The order of the low levels of BH₂⁵⁺ (isosceles triangle with apex angle 90°, R = 0.6 bohr)

Two electrons move in the continuum around fixed nuclei: B and H(2) are each a distance R from H(1), at an angle of 90°, where R = 0.6. In atomic units Ĥ = h₁ + h₂ + 1/r₁₂, with h = −∇²/2 − 5/r_B − 1/r_H(1) − 1/r_H(2). Energies omit the nuclear repulsion, 1/0.6 + 5/0.6 + 5/0.8485 ≈ 15.893. The point group is Cs, with B at (0.19, 0, 0), H(1) at (−0.34, −0.27, 0) and H(2) at (−0.61, 0.27, 0). Levels are numbered 1¹A′, 2¹A′, … in each sector. How much of their order can be proved?

Bounds are rounded outwards (lower ones down, upper ones up). Gaps come from the printed numbers.

The states of h below −2 are counted by the eigenvalues above 1 of its Birman–Schwinger kernel. Expanding that in 1518 Sturmians, with a bound on the rest, shows that eigenvalue number 15 is at most 0.904, so there are only 14: 10×a′ + 4×a″. Gaussian orbitals |i⟩ approximate those, and 9×a′ + 4×a″ more allow for correlation. Bounds on their residuals prove h ≥ Σ eᵢ|i⟩⟨i| − 2(1 − P), where P projects on all 27. These are the main ones used below, with their radius about the centre of charge, their mean inverse distance from each kind of centre (which shows where they sit) and their e:

orbital | √⟨r²⟩ | ⟨1/r_B⟩ | ⟨1/r_H(1)⟩ | ⟨1/r_H(2)⟩ | e
1a′ | 0.384 | 4.98 | 1.73 | 1.22 | −15.384
2a′ | 0.797 | 1.61 | 2.04 | 1.89 | −6.531
3a′ | 0.909 | 1.43 | 1.35 | 1.17 | −5.354
1a″ | 0.931 | 1.42 | 1.19 | 1.01 | −5.164
4a′ | 1.2 | 1.38 | 0.88 | 0.73 | −4.647
5a′ | 1.6 | 0.86 | 0.88 | 1.01 | −2.927

Without repulsion a configuration has its bare energy, the sum of its e. A state with an electron outside P is only known to lie above −15.384 − 2 = −17.384, a ceiling on every bound from these orbitals. Bazley's projection restores part of the repulsion: by Cauchy–Schwarz, 1/r₁₂ is at least the operator that is (Q r₁₂ Q)⁻¹ on a set Q of configurations and 0 elsewhere, so that replacement lowers every level. Here Q holds all 729 products, and the true Ĥ in the same space gives upper bounds (8.9 s). Each gap is relative to the level's distance below the one-electron ion at −15.383.

level | leading configuration (uncertified) | its bare energy | lower | upper | gap
1¹A′ | (1a′)² 99% | −15.384 − 15.384 = −30.768 | −28.005 | −27.793 | 1.7%
1³A′ | 1a′ 2a′ 99% | −15.384 − 6.531 = −21.915 | −20.690 | −20.671 | 0.36%
2¹A′ | 1a′ 2a′ 97% | −15.384 − 6.531 = −21.915 | −20.456 | −20.376 | 1.6%
2³A′ | 1a′ 3a′ 98% | −15.384 − 5.354 = −20.738 | −19.535 | −19.517 | 0.44%
3¹A′ | 1a′ 3a′ 96% | −15.384 − 5.354 = −20.738 | −19.397 | −19.349 | 1.2%
1³A″ | 1a′ 1a″ 98% | −15.384 − 5.164 = −20.548 | −19.356 | −19.340 | 0.40%
1¹A″ | 1a′ 1a″ 96% | −15.384 − 5.164 = −20.548 | −19.225 | −19.182 | 1.1%
3³A′ | 1a′ 4a′ 98% | −15.384 − 4.647 = −20.031 | −19.004 | −18.993 | 0.30%
4¹A′ | 1a′ 4a′ 95% | −15.384 − 4.647 = −20.031 | −18.864 | −18.823 | 1.2%
4³A′ | 1a′ 5a′ 68% | −15.384 − 2.927 = −18.311 | −17.607 | −17.562 | 2.1%

The same calculation puts every other level at −17.554 or above, so exactly 5·1 + 5·3 = 20 states lie lower, counting each level's spin and spatial degeneracy. The proved order is 1¹A′ < 1³A′ < 2¹A′ < 2³A′ < {3¹A′, 1³A″} < 1¹A″ < 3³A′ < 4¹A′ < 4³A′, with overlapping enclosures in braces.

Separate Temple–Lehmann bounds with correlated Gaussians narrow 1¹A′ to [−27.8023578, −27.8023425], 1³A′ to [−20.67557, −20.67453], 2¹A′ to [−20.3953, −20.3866], 3¹A′ to [−19.372, −19.355], 1³A″ to [−19.342904, −19.342122] and 4¹A′ to [−18.841, −18.827]. That sharpens the order to 1¹A′ < 1³A′ < 2¹A′ < 2³A′ < 3¹A′ < 1³A″ < 1¹A″ < 3³A′ < 4¹A′ < 4³A′.

Where one configuration makes up at least half of both a triplet and a singlet of the same symmetry, the best of these enclosures test Hund's rule. The means are those of the pure configuration in each spin:

configuration | levels | ⟨r₁₂⟩ | ⟨1/r₁₂⟩ | singlet − triplet | lower level
1a′ 2a′ | 1³A′, 2¹A′ | 0.915, 0.840 | 1.28, 1.63 | [0.27923, 0.28897] | triplet
1a′ 3a′ | 2³A′, 3¹A′ | 0.939, 0.871 | 1.27, 1.50 | [0.145, 0.180] | triplet
1a′ 1a″ | 1³A″, 1¹A″ | 0.948, 0.882 | 1.26, 1.49 | [0.117122, 0.160904] | triplet
1a′ 4a′ | 3³A′, 4¹A′ | 1.10, 1.07 | 1.08, 1.31 | [0.152, 0.177] | triplet